27 particles with the inverse-cube repulsion 1/r³ in a periodic 2D cell

27 identical classical particles lie in a periodic cell of area 27, which is a 1 : 3 rectangle. They and their images interact by v(r) = 1/r³. Enclose e₀, the least value of the energy per particle e.

Bounds, including those on the frustration, are rounded outwards (lower ones down, upper ones up). Gaps come from the printed bounds.

The edges are 3, 9, and the wave exp(2πik·x) with indices (n₁ n₂) has k² = q/81, where q = 9n₁² + n₂². Take Ewald's split v = s + w with s = ∫ exp(−τr²) τ^(1/2) dτ/Γ(3/2) over τ > π, and let a hat denote the Fourier transform. Then e = b + ½ Σ s(r) + ½ Σ m ŵ(k). The first sum is over a particle's partners and images, averaged over particles, and the second over k ≠ 0, with m = |Σ exp(2πik·x)|²/729. The constant is b = [ŵ(0) − w(0)]/2 = 4.18879. Both sums are nonnegative, so e₀ ≥ 4.188.

A Bravais lattice fits if its reciprocal basis has integer indices with determinant ±27. The best found are:
basis | q | first three r (partners) | ½ Σ s | ½ Σ m ŵ | e, at most
(2 −7) (3 3) | 85, 90 | 1.024 (2), 1.054 (2), 1.16 (2) | 0.16603 | 0.10802 | 4.4629
(0 9) (3 4) | 81, 97 | 1 (2), 1.094 (2), 1.144 (2) | 0.1699 | 0.1100 | 4.4687
(3 0) (1 9) | 81, 90 | 1 (2), 1.054 (2), 1.202 (2) | 0.17695 | 0.11374 | 4.4795
(0 9) (3 2) | 81, 85 | 1 (2), 1.024 (2), 1.267 (2) | 0.1878 | 0.1196 | 4.4962
None of 304 numerical descents beats the first.

Following Delsarte and Yudin, move a function g(x) = Σ g_k cos(2πk·x)/27 from the first sum to the second. Both stay nonnegative if g lies below s summed over images and g_k ≥ −ŵ(k), and the bound rises by [g₀ − g(0)]/2. Linear programs find g, and Taylor bounds on boxes prove the inequality. Gaps are relative to the 0.274 between b and the upper bound. Unused waves have g_k = 0, so their ½ Σ m ŵ is dropped, which is listed for the best trial on the same scale. The relaxed (dual) optimum can give an unused wave an impossible m ≤ −0.002, and the first with k² < 5.5 is named.
q up to | waves | lower bound | gap | dropped | violated | seconds
25 | 28 | 4.241 | 81% | 39% | m(1 5) = −0.49 | 0.2
52 | 58 | 4.318 | 53% | 39% | m(1 7) = −0.25 | 0.3
90 | 100 | 4.3740 | 32% | 6.1% | m(2 9) = −0.091 | 0.5
181 | 198 | 4.4497 | 4.8% | under 0.1% | m(4 7) = −0.067 | 0.9
265 | 286 | 4.4532 | 3.5% | under 0.1% | m(4 12) = −0.015 | 1.5
405 | 428 | 4.4534 | 3.5% | under 0.1% | m(5 14) = −0.14 | 2.8
So 4.4534 ≤ e₀ ≤ 4.4629.

Some waves of the best certificate, with m averaged over those related by symmetry (uncertified; 0 means zero within the solvers' tolerance):
indices | number | q | k | ŵ | ŵ + g_k | m, relaxed | m, trial
(0 1) | 2 | 1 | 0.111 | 8.66 | 9.50 | 0 | 0
(0 2) | 2 | 4 | 0.222 | 5.69 | 6.41 | 0 | 0
(0 3) | 2 | 9 | 0.333 | 3.55 | 4.10 | 0 | 0
(0 8) | 2 | 64 | 0.889 | 0.142 | 0.0550 | 0 | 0
(2 6) | 4 | 72 | 0.943 | 0.0957 | 0.020 | 0 | 0
(1 8) | 4 | 73 | 0.949 | 0.0911 | 0.024 | 0 | 0
(0 9) | 2 | 81 | 1.000 | 0.0618 | 0 | 0.10 | 0
(3 0) | 2 | 81 | 1.000 | 0.0618 | 0.00018 | 0 | 0
(3 1) | 4 | 82 | 1.006 | 0.0589 | 0 | 0.17 | 0
(2 7) | 4 | 85 | 1.024 | 0.0511 | 0 | 0.053 | 0.50
(3 2) | 4 | 85 | 1.024 | 0.0511 | 0 | 0.017 | 0
(1 9) | 4 | 90 | 1.054 | 0.0403 | 0 | 0.24 | 0
(3 3) | 4 | 90 | 1.054 | 0.0403 | 0 | 0.14 | 0.50
(3 4) | 4 | 97 | 1.094 | 0.0290 | 0 | 0.14 | 0
(0 10) | 2 | 100 | 1.111 | 0.0252 | 0 | 0.31 | 0
(2 8) | 4 | 100 | 1.111 | 0.0252 | 0 | 0.34 | 0
(3 5) | 4 | 106 | 1.144 | 0.0191 | 0 | 0.21 | 0
(1 10) | 4 | 109 | 1.160 | 0.0166 | 0.0011 | 0 | 0.50
(2 9) | 4 | 117 | 1.202 | 0.0115 | 0.0024 | 0 | 0
(3 6) | 4 | 117 | 1.202 | 0.0115 | 0.0011 | 0 | 0
Over all waves, and from unrounded values, the trial's ½ Σ (ŵ + g_k) m is 12% of the gap, with 11% from (1 10), and its pairs' s − g is the rest.

The infinite triangular crystal has e = 4.4464. This cell provably frustrates it, by between 0.0070 and 0.017 per particle.